Two-electron density-matrix bounds for triplet ZrC, (8e, 10o)

The bond length is set to 1.81 Å. H is the Coulomb Hamiltonian of 8 electrons in the 10 natural orbitals of a ³A₁ CASSCF/def2-SVP (core potential on Zr) solution, with 5 inner orbitals (3 a₁, 1 b₁, 1 b₂) kept full. This finite model is defined by its integrals in double precision, and its lower bounds say nothing about the continuum.

Orbitals (C2v labels; main atomic weights; outer means beyond the valence shells):
1 (a₁): σ; C 2s 77%, Zr 4d 15%
2 (b₁), 3 (b₂): π; C 2p 51%, Zr 4d 48%
4 (a₁): Zr 5sσ
5 (a₁): σ; C 2p 56%, Zr 4d 33%
6 (b₁), 7 (b₂): π*; Zr 4d 49%, C 2p 48%
8 (a₁): σ*; Zr 4d 41%, C 2p 40%
9 (a₁): outer C sσ
10 (a₂): outer C dδ

The determinant Φ with occupations |2221100000⟩ and unpaired spins up lies at −84.1208 hartree. E is H's lowest triplet eigenvalue, in millihartree (mEh) from there, and −E will be called the correlation energy. How closely does each positivity condition bound E, and what does it forbid?

Energy bounds are rounded outwards (lower ones down, upper ones up). The gaps and percentages that follow come from the printed numbers, and are rounded down where marked ≥.

⟨H⟩ is linear in the one- and two-electron density matrices (the moments), so its minimum under conditions that every state obeys is a lower bound, here certified in interval arithmetic. The minimizing moments are called the optimum. With annihilators a, occupations n = a†a and their total N, ⟨B†B⟩ ≥ 0 for any linear combination B of monomials aa (D), a†a† (Q) or a†a (G). For aaa (T1) or a†aa (T2), the three-electron terms cancel in ⟨B†B + BB†⟩ ≥ 0. T2′ is ⟨B†B + CC†⟩ ≥ 0, where C is of type a†aa and B adds single annihilators to it. The moments are averaged over the triplet (Ψ's below, too), and obey the sum rules ⟨S²⟩ = 2 and ⟨X(N − 8)⟩ = 0 for X = 1 or a†a. So the 8 electrons form 9 singlet and 19 triplet pairs, and the 12 holes 20 and 46. The 755 distinct moments fill blocks of these sizes.
operators | A₁ | A₂ | B₁ | B₂
D, Q, spin 0 | 22 | 9 | 12 | 12
D, Q, spin 1 | 12 | 9 | 12 | 12
G, spin 0 | 34 | 18 | 24 | 24
G, spin 1 | 34 | 18 | 24 | 24
T1, spin 1/2 | 93 | 73 | 82 | 82
T1, spin 3/2 | 24 | 32 | 32 | 32
T2, spin 1/2 | 284 | 220 | 248 | 248
T2, spin 3/2 | 117 | 105 | 114 | 114

H couples Φ by V = 205 mEh to a function with occupations |2111111000⟩ that lies Δ = 856 above it, so those two alone reach about Δ/2 − √(V² + Δ²/4) = −47. Full CI (5,154 ³A₁ functions) gives a state Ψ with the leading weights |2221100000⟩ 0.890, |2111111000⟩ 0.020, |2021120000⟩ 0.014, |2201102000⟩ 0.014, |2121010100⟩ 0.0092, |2211001100⟩ 0.0092 and occupations 1.962, 1.920, 1.920, 1.000, 0.982, 0.082, 0.082, 0.036, 0.014, 0.003. Another triplet lies only about 35 mEh higher, so an optimum may resemble a mixture of states more than Ψ. Ψ proves E ≤ −147.43 and is numerically exact, so a lower bound's gap to that is its own slack. Among cheaper upper bounds, CISD (215 functions) gives −131.6, CISDT (1,123 functions) gives −135.1 and CISDTQ (2,906 functions) gives −146.65, with excitations counted by orbital occupations.

In the ladder, Pauli caps each spin orbital at one electron. An eigenvalue is the least value of a condition's mean square over B with coefficients of norm 1, and the last column has those below −10⁻⁵ of the next two conditions, at each optimum.
conditions | E ≥ | gap | gap over −E | seconds | eigenvalues
D | −3166 | 3018.57 | 2047% | 0.2 | Q −2.9, G −11
D+Pauli | −2493 | 2345.57 | 1591% | 0.2 | Q −1.0, G −5.0
DQ | −1869 | 1721.57 | 1168% | 0.3 | G −3.0, T1 −0.50
DG | −199.1 | 51.67 | 35% | 0.3 | Q −0.24, T1 −0.24
DQG | −184.9 | 37.47 | 25% | 0.4 | T1 −0.025, T2 −0.035
DQG+T1 | −173.0 | 25.57 | 17% | 1.1 | T2 −0.015, T2′ −0.020
DQG+T2 | −160.59 | 13.16 | 8.9% | 6.5 | T1 −0.0093, T2′ −0.010
DQG+T1+T2 | −159.29 | 11.86 | 8.0% | 7.5 | T2′ −0.0083
DQG+T1+T2′ | −150.13 | 2.70 | 1.8% | 8.5 | –

D alone lets orbital 1 [σ] hold 3.53 electrons, and Pauli closes 22% of the D gap.

The D+Pauli optimum violates Q, for example on orbitals 1, 5 [σ]. Take B₁ = a†₁↑a†₁↓ and B₂ = a†₅↑a†₅↓.
rounded mean of | Ψ | D+Pauli
B₁†B₁ = (1−n₁↑)(1−n₁↓) = 1 − n₁↑ − n₁↓ + n₁↑n₁↓ | 0.006 | 0.952
B₂†B₂ = (1−n₅↑)(1−n₅↓) = 1 − n₅↑ − n₅↓ + n₅↑n₅↓ | 0.025 | 0.798
B₁†B₂ = a₁↓a₁↑a†₅↑a†₅↓ = a†₅↑a†₅↓a₁↓a₁↑ | −0.001 | −1.775
In the last column the cross term's size exceeds the Cauchy–Schwarz limit √(0.952×0.798) = 0.872. For B = B₁ + B₂, ⟨B†B⟩ = 0.952 + 0.798 − 2×1.775 = −1.800, against 0.029 in Ψ. In all, Q closes 27% of the D+Pauli gap. Imposing this 2×2 block alone gives E ≥ −2468, or 4.0% of the gain from Q. All of Q on these 2 orbitals gives E ≥ −2387, or 17% of that gain.

The DQ optimum violates G, for example on orbitals 2, 3 [π] and 6, 7 [π*]. Take B₁ = a†₃↓a₇↓ and B₂ = a†₂↑a₆↑.
rounded mean of | Ψ | DQ
B₁†B₁ = (1−n₃↓)n₇↓ = n₇↓ − n₃↓n₇↓ | 0.036 | −0.376
B₂†B₂ = (1−n₂↑)n₆↑ = n₆↑ − n₂↑n₆↑ | 0.036 | −0.376
B₁†B₂ = a†₇↓a₃↓a†₂↑a₆↑ = −a†₂↑a†₇↓a₆↑a₃↓ | 0.019 | −2.180
The last column's −0.376 for B₁ is already impossible, and the cross term makes it worse. For B = B₁ + B₂, ⟨B†B⟩ = −0.376 − 0.376 − 2×2.180 = −5.112, against 0.110 in Ψ. In all, G closes 98% of the DQ gap. Imposing this 2×2 block alone gives E ≥ −1803, or 3.9% of the gain from G. All of G on these 4 orbitals gives E ≥ −1658, or 13% of that gain.

The DG optimum violates Q, for example on orbital 5 [σ]. For B = a†₅↑a†₅↓, B†B = (1−n₅↑)(1−n₅↓) = 1 − n₅↑ − n₅↓ + n₅↑n₅↓ has the mean 0.025 in Ψ, but −0.071 in that optimum. In all, Q closes 27% of the DG gap. Imposing this inequality alone gives E ≥ −198.2, or 6.3% of the gain from Q.

The DQG optimum violates T1, for example on orbitals 5 [σ] and 8 [σ*]. For B = a₈↑a₅↓a₅↑ (braces are anticommutators), {B†, B} = n₅↑n₅↓n₈↑ + (1−n₅↑)(1−n₅↓)(1−n₈↑) = 1 − n₅↑ − n₅↓ − n₈↑ + n₅↑n₅↓ + n₅↑n₈↑ + n₅↓n₈↑ has the mean 0.013 in Ψ, but −0.013 in that optimum. In all, T1 closes 32% of the DQG gap. Imposing this inequality alone gives E ≥ −184.6, or 2.5% of the gain from T1. All of T1 on these 2 orbitals gives E ≥ −184.6, or 2.5% of that gain.

The DQG optimum violates T2, for example on orbitals 2 [π], 4 [Zr 5sσ] and 6 [π*]. Take B₁ = a†₄↓a₆↑a₂↓ and B₂ = a†₄↑a₆↑a₂↑.
rounded mean of | Ψ | DQG
{B₁†, B₁} = n₂↓(1−n₄↓)n₆↑ + (1−n₂↓)n₄↓(1−n₆↑) = n₄↓ − n₂↓n₄↓ + n₂↓n₆↑ − n₄↓n₆↑ | 0.020 | 0.021
{B₂†, B₂} = n₂↑(1−n₄↑)n₆↑ + (1−n₂↑)n₄↑(1−n₆↑) | 0.004 | 0.007
{B₁†, B₂} = −[n₆↑ + (1−n₆↑)]a†₂↓a†₄↑a₄↓a₂↑ = −a†₂↓a†₄↑a₄↓a₂↑ | −0.001 | −0.020
In the last column the cross term's size exceeds the Cauchy–Schwarz limit √(0.021×0.007) = 0.012. For B = B₁ + B₂, ⟨B†B + BB†⟩ = 0.021 + 0.007 − 2×0.020 = −0.012, against 0.022 in Ψ. In all, T2 closes 65% of the DQG gap. Imposing this 2×2 block alone gains next to nothing. All of T2 on these 3 orbitals gains next to nothing.

The DQG+T1 optimum violates T2, for example on orbitals 2 [π] and 10 [outer C dδ]. For B = a†₁₀↓a₁₀↑a₂↑, {B†, B} = n₂↑n₁₀↑(1−n₁₀↓) + (1−n₂↑)(1−n₁₀↑)n₁₀↓ = n₁₀↓ + n₂↑n₁₀↑ − n₂↑n₁₀↓ − n₁₀↑n₁₀↓ has the mean 0.0008 in Ψ, but −0.0007 in that optimum. In all, T2 closes 54% of the DQG+T1 gap. Imposing this inequality alone gains next to nothing. All of T2 on these 2 orbitals gains next to nothing.

T2′ closes 77% of the DQG+T1+T2 gap. Its eigenvalue −0.0083 at that optimum belongs to B = 0.91 a₈↑ + 0.17 a†₈↓a₅↓a₅↑ − 0.10 a†₆↓a₅↑a₂↓ − 0.10 a†₇↓a₅↑a₃↓ + …

The optima's moments, here and above, are uncertified. In this selection, n with no arrow counts both spins, and S is an orbital's spin.
rounded mean of | Ψ | DQG+T1+T2′ | DQG+T1 | DQG | DQ
n₁ | 1.962 | 1.959 | 1.950 | 1.941 | 0.962
n₂, n₃ | 1.920 | 1.912 | 1.859 | 1.831 | 1.000
n₄ | 1.000 | 0.999 | 1.012 | 0.996 | 0.998
n₅ | 0.982 | 0.986 | 1.051 | 1.116 | 0.969
n₆, n₇ | 0.082 | 0.087 | 0.098 | 0.100 | 1.000
n₈ | 0.036 | 0.040 | 0.046 | 0.057 | 0.945
n₉ | 0.014 | 0.015 | 0.020 | 0.023 | 0.127
n₁₀ | 0.003 | 0.004 | 0.006 | 0.006 | 0.000
a†₆↑a†₆↓a₂↓a₂↑ | −0.126 | −0.128 | −0.143 | −0.143 | −0.003
a†₈↑a†₈↓a₁↓a₁↑ | −0.036 | −0.038 | −0.057 | −0.070 | −0.001
a†₆↑a†₆↓a₁↓a₁↑ | −0.035 | −0.036 | −0.051 | −0.058 | 0.005
S₄·S₅ | 0.237 | 0.217 | 0.223 | 0.193 | 0.467
S₂·S₆ | −0.023 | −0.022 | −0.016 | −0.016 | 0.657

So −150.13 ≤ E ≤ −147.43. CISD provably holds at least 131.6/184.9 ≥ 71.1% of the correlation energy by DQG, and 131.6/150.13 ≥ 87.6% by DQG+T1+T2′.